Moment hierarchy for the spin-1/2 Heisenberg model on the bilayer star lattice, J = (1, 1, 1)

Spins 1/2 sit on the infinite bilayer star lattice. Its 2D cell has twelve sites (A1 to A12), and A5(0,−1) is A5 shifted by (0,−1) cells. Each cell's 24 bonds form three symmetry classes:
class 1, J₁ = 1: A1–A3, A1–A12, A2–A7, A2–A9, A3–A12, A4–A5, A4–A8, A5–A8, A6–A10, A6–A11, A7–A9, A10–A11 (in a layer, making triangles)
class 2, J₂ = 1: A1–A5(0,−1), A2–A6(0,−1), A3–A4, A7–A11(−1,0), A8–A12(1,0), A9–A10 (in a layer, making dimers)
class 3, J₃ = 1: A1–A2, A3–A9, A4–A10, A5–A6, A7–A12, A8–A11 (rungs, making dimers)
H = Σ J Sᵢ·Sⱼ counts each bond once, with ħ = 1. Bound the ground-state energy per site, e.

Bounds and proved ranges are rounded outwards (lower ends down, upper ends up), and a tiny safety margin can shift even round values. Gaps and percentages come from the printed numbers.

Let c₁, c₂, c₃ be the means of ⟨S·S⟩ over each class. Then e = c₁ + 0.5 c₂ + 0.5 c₃. Adding angular momenta shows 2c₁ + c₂ + c₃ ≥ −3/2 on a four-arm star (A1, A2, A3, A12, A5(0,−1)). Multiplying by 0.5 gives e ≥ −0.7500.

Any state bounds e from above. These repeat a unit along the given cell vectors, perhaps with commuting or disjoint gates on top, so that interval arithmetic can evaluate them on the infinite lattice.
optimized unit | repeated by | e ≤
twelve unentangled spins | (1,0) (0,1) | −0.375 + 10⁻⁶
twelve spins with 24 commuting gates exp(−iθSᶻSᶻ), one a bond, in local axes | (1,0) (0,1) | −0.5149
one 12-site cluster | (1,0) (0,1) | −0.5396
two 12-site clusters joined by four 4-site gates | (1,0) (1,−2) | −0.5831

The matrix ⟨P†Q⟩ over any list of operators is positive semidefinite in every state. A ground state averaged over symmetries keeps its energy, so entries can be equated under translations and 24 point operations, and many vanish or coincide by spin symmetries and time reversal. Optimizing over the remaining entries, or moments, is a semidefinite program, whose dual certificate is verified in interval arithmetic. The list is centred on A1, with 1 included, and reach is the sum of an operator's sites' distances from the centre, in bonds. For example, with A1, A3, A5(0,−1) as sites 0 to 2, the matrix's real part, summed over components, includes
P \ Q | S₀ | S₁ | S₂ | iS₀×S₁ | iS₀×S₂
S₀ | 3/4 | c₁ | c₂ | −c₁ | −c₂
S₁ | c₁ | 3/4 | ⟨S₁·S₂⟩ | c₁ | 0
S₂ | c₂ | ⟨S₁·S₂⟩ | 3/4 | 0 | c₂
iS₀×S₁ | −c₁ | c₁ | 0 | 3/8 − (1/2)c₁ | (1/2)⟨S₁·S₂⟩
iS₀×S₂ | −c₂ | 0 | c₂ | (1/2)⟨S₁·S₂⟩ | 3/8 − (1/2)c₂

rung | operators added (how many) | moments | e ≥ | relative gap to −0.5831 | uncertified c₁, c₂, c₃ | seconds
1 | Sᵢ to reach 1 (5) | 6 | −1.1251 | 93% | −0.38, −0.75, −0.75 | <0.1
2 | Sᵢ to reach 5 (56) | 79 | −1.1251 | 93% | −0.38, −0.75, −0.75 | <0.1
3 | Sᵢ·Sⱼ on bonds to reach 8 (58) | 222 | −0.8012 | 37% | −0.25, −0.55, −0.55 | 0.1
4 | Sᵢ×Sⱼ on bonds to reach 8 (58) | 496 | −0.6282 | 7.7% | −0.22, −0.39, −0.43 | 0.4
5 | rank-2 SᵢSⱼ on bonds to reach 8 (58) | 496 | −0.6282 | 7.7% | −0.22, −0.39, −0.43 | 0.6
6 | products of spins two steps apart to reach 3 (48) | 944 | −0.6220 | 6.7% | −0.20, −0.40, −0.44 | 1
7 | three-spin products to reach 3 (64) | 1388 | −0.6054 | 3.8% | −0.18, −0.39, −0.46 | 2
8 | Sᵢ·Sⱼ on bonds to reach 10 (92); Sᵢ×Sⱼ on bonds to reach 12 (141); rank-2 SᵢSⱼ on bonds to reach 10 (92); products of spins two steps apart to reach 6 (204); three-spin products to reach 5 (132) | 4448 | −0.6032 | 3.4% | −0.18, −0.39, −0.46 | 42
Rank 2 is the symmetric traceless part of the tensor product, and pairs two steps apart get all three products. Three-spin products live on connected triples, as Sᵢ(Sⱼ·Sₖ) and Sᵢ·(Sⱼ×Sₖ). The levels of a two-arm star require c₂ + c₃ ≥ −1, but rungs 1, 2 and 3 have −1.50, −1.50 and −1.10. Rung 4 has −0.82.

Starting from rung 7's −0.6054, each group of operators is either dropped or extended by one shell, and the extensions' gains were used to choose rung 8:
operators | e ≥ if dropped | next reach (how many) | moments | e ≥ if extended
Sᵢ | −0.6082 | 6 (82) | 1646 | −0.6054
Sᵢ·Sⱼ on bonds | −0.6061 | 9 (86) | 1533 | −0.6053
Sᵢ×Sⱼ on bonds | −0.6101 | 9 (86) | 1676 | −0.6048
rank-2 SᵢSⱼ on bonds | −0.6054 | 9 (86) | 1821 | −0.6054
products of spins two steps apart | −0.6063 | 4 (108) | 1748 | −0.6047
three-spin products | −0.6220 | 4 (92) | 1704 | −0.6051
Dropping three-spin products costs most, 0.0166 or 74% of that rung's gap. Adding Sᵢ·Sⱼ on bonds gained 0.3239 at first, but only 0.0007 of that is lost by dropping them now.

Rung 8 raises the −0.7500 worked out above to −0.6032, with a separate certificate that isn't printed. So −0.6032 ≤ e ≤ −0.5831, which is 0.2081 to 0.2282 below the unentangled state's −0.375. Diagonalizing 12 sites with periods (1,0) (0,1) gives an uncertified −0.6140, which the lower bound rules out for the infinite lattice. Minimizing and maximizing a mean under rung 7 and e ≤ −0.5831 bounds it too.
symmetry-averaged mean | rung 8, uncertified | best trial state | proved range
c₁ | −0.177 | −0.158 | −0.229 to −0.107
c₂ | −0.391 | −0.332 | −0.552 to −0.209
c₃ | −0.461 | −0.518 | −0.601 to −0.286
S·S on A1–A7 (2 steps) | 0.118 | not run | 0.070 to 0.136
S·S on A1–A6(0,−1) (2 steps) | 0.224 | not run | ≥ 0.145
S·S on A1–A10 (3 steps) | −0.082 | not run | −0.158 to 0.002
S·S on A1–A8 (3 steps) | −0.028 | not run | not run
S·S on A1–A11 (4 steps) | 0.029 | not run | not run

At other values of J₃, rung 7 and a state with commuting gates, its repeating unit and angles chosen afresh for each row, give these bounds, beside the rung's uncertified means:
J₃ | e ≥ | e ≤ | relative gap | c₁ | c₂ | c₃ | S·S on A1–A7
0.25 | −0.4833 | −0.4152 | 16% | −0.19 | −0.55 | −0.17 | 0.07
0.5 | −0.5116 | −0.4407 | 16% | −0.19 | −0.50 | −0.28 | 0.10
0.75 | −0.5529 | −0.4738 | 17% | −0.19 | −0.45 | −0.38 | 0.11
1.25 | −0.6668 | −0.5642 | 18% | −0.17 | −0.34 | −0.52 | 0.12
1.5 | −0.7349 | −0.6219 | 18% | −0.16 | −0.30 | −0.57 | 0.12
2 | −0.8855 | −0.7628 | 16% | −0.14 | −0.23 | −0.63 | 0.11